Is Seidl's plan optimal for four electrons with a softened Coulomb repulsion?

On a continuous line, the unit cells from x = 0 to 8 have constant densities ρ = A 0.25, B 0.4, C 0.8, D 0.95, E 0.75, F 0.4, G 0.25, H 0.2. Pairs at distance d repel with w = 1/√(d² + 1). V is the least mean repulsion of any plan, a joint distribution of the 4 positions with density ρ.

Bounds on V are rounded outwards (lower ones down, upper ones up), and percentages come from the printed numbers. Numbers after “at least” are rounded down, and those after “within” up, as is the constant κ.

With ∫xρ = 14.75 and ∫x²ρ ≈ 67.033, the mean d² of a pair is at most (2/3)(67.033 − 217.563/4) ≈ 8.428, which would need a fixed centre of mass. As w is falling and convex in d², V ≥ 1.954.

The running totals of ρ are 0.25, 0.65, 1.45, 2.4, 3.15, 3.55, 3.8, 4. Seidl's plan puts particles where they reach t, t + 1, t + 2 and t + 3, for t uniform in (0, 1), moving linearly through
t | positions | repulsion, at the unrounded positions
0 | 0, 2.44, 3.58, 4.8 | 2.535
0.15 | 0.6, 2.63, 3.74, 5 | 2.646
0.25 | 1, 2.75, 3.84, 5.25 | 2.683
0.4 | 1.38, 2.94, 4, 5.63 | 2.682
0.45 | 1.5, 3, 4.07, 5.75 | 2.683
0.55 | 1.75, 3.11, 4.2, 6 | 2.687
0.65 | 2, 3.21, 4.33, 6.4 | 2.652
0.8 | 2.19, 3.37, 4.53, 7 | 2.534
1 | 2.44, 3.58, 4.8, 8 | 2.378
Integrating over t gives V ≤ 2.60491. The plan would be optimal if w were convex in d, but w is concave below d ≈ 0.707. The tangent at d = 1.28 stays under w down to 0, and using it on that stretch makes w convex and gives V ≥ 2.60180. The two differ because neighbours come within 1.07.

A plan on cell centres becomes a continuous one, with the same distances, when all particles slide together across their cells. This one gives V ≤ 2.724:
probability | cells | d | repulsion, rounded
0.15 | ACDE | 2, 3, 4, 1, 2, 1 | 0.4472 + 0.3162 + 0.2425 + 0.7071 + 0.4472 + 0.7071 = 2.8673
0.1 | ACDF | 2, 3, 5, 1, 3, 2 | 0.4472 + 0.3162 + 0.1961 + 0.7071 + 0.3162 + 0.4472 = 2.4300
0.15 | BCDF | 1, 2, 4, 1, 3, 2 | 0.7071 + 0.4472 + 0.2425 + 0.7071 + 0.3162 + 0.4472 = 2.8673
0.05 | BCEF | 1, 3, 4, 2, 3, 1 | 0.7071 + 0.3162 + 0.2425 + 0.4472 + 0.3162 + 0.7071 = 2.7363
0.1 | BDEF | 2, 3, 4, 1, 2, 1 | 0.4472 + 0.3162 + 0.2425 + 0.7071 + 0.4472 + 0.7071 = 2.8673
0.1 | BDEG | 2, 3, 5, 1, 3, 2 | 0.4472 + 0.3162 + 0.1961 + 0.7071 + 0.3162 + 0.4472 = 2.4300
0.15 | CDEG | 1, 2, 4, 1, 3, 2 | 0.7071 + 0.4472 + 0.2425 + 0.7071 + 0.3162 + 0.4472 = 2.8673
0.2 | CDEH | 1, 2, 5, 1, 4, 3 | 0.7071 + 0.4472 + 0.1961 + 0.7071 + 0.2425 + 0.3162 = 2.6162

For a lower bound, take any plan and round each coordinate up or down at random, independently and without bias, to a mesh of spacing h. That adds a variance of h²/6 on average, so if w″ ≤ κ the repulsion rises by at most κh²/6 for each pair, or κh² in all. Here w″ peaks at d² = 1.5, and κ = 0.203 suffices. Whatever the plan, each cell's weight goes equally to its ends, giving node occupations m. So for any potential u on the nodes, the rounded plan costs at least the mesh bound, Σmu + min(repulsion − Σu), minimized over all their configurations. For h = 1, with an optimal u rounded:
x = 0, 1, 2, 3, 4, 5, 6, 7, 8: m = 0.125, 0.325, 0.6, 0.875, 0.85, 0.575, 0.325, 0.225, 0.1; u = 0.163, 0.414, 0.851, 1.111, 1.157, 0.898, 0.46, 0.209, 0
Rounded down, Σmu is 3.3339 and the minimum is −0.7128, with particles at 2, 3, 5 and 8.

Finer meshes, with upper bounds from sliding plans across cells of side h (the best of which stands for V in gap/V), give
h | nodes | mesh bound | κh², rounded up | V ≥ | V ≤ | gap/V | time
1 | 9 | 2.621 | 0.203 | 2.418 | 2.724 | 12% | 0.01 s
1/2 | 17 | 2.614 | 0.051 | 2.563 | 2.634 | 2.7% | 0.01 s
1/4 | 33 | 2.6071 | 0.0127 | 2.5944 | 2.6123 | 0.69% | 0.07 s
1/8 | 65 | 2.6050 | 0.0032 | 2.6018 | 2.6068 | 0.19% | 0.7 s
1/16 | 129 | 2.60504 | 0.00080 | 2.60424 | 2.60528 | 0.040% | 6 s

The best of these bounds are 2.60424 ≤ V ≤ 2.60491, so Seidl's plan is within 0.026%, but not proved optimal. Changing the range in w = 1/√(d² + s), and taking the better of the mesh h = 1/8 and the bounds from Seidl's plan:
s | V ≥ | V ≤ | Seidl's plan | which is
0.25 | 2.9397 | 2.9398 | 2.9398 | optimal, as the tangent at d = 0.64 leaves w unchanged at all its distances
2.25 | 2.2671 | 2.2684 | 2.2684 | within 0.058%, but not proved optimal
9 | 1.55103 | 1.55148 | 1.55914 | too high by at least 0.49%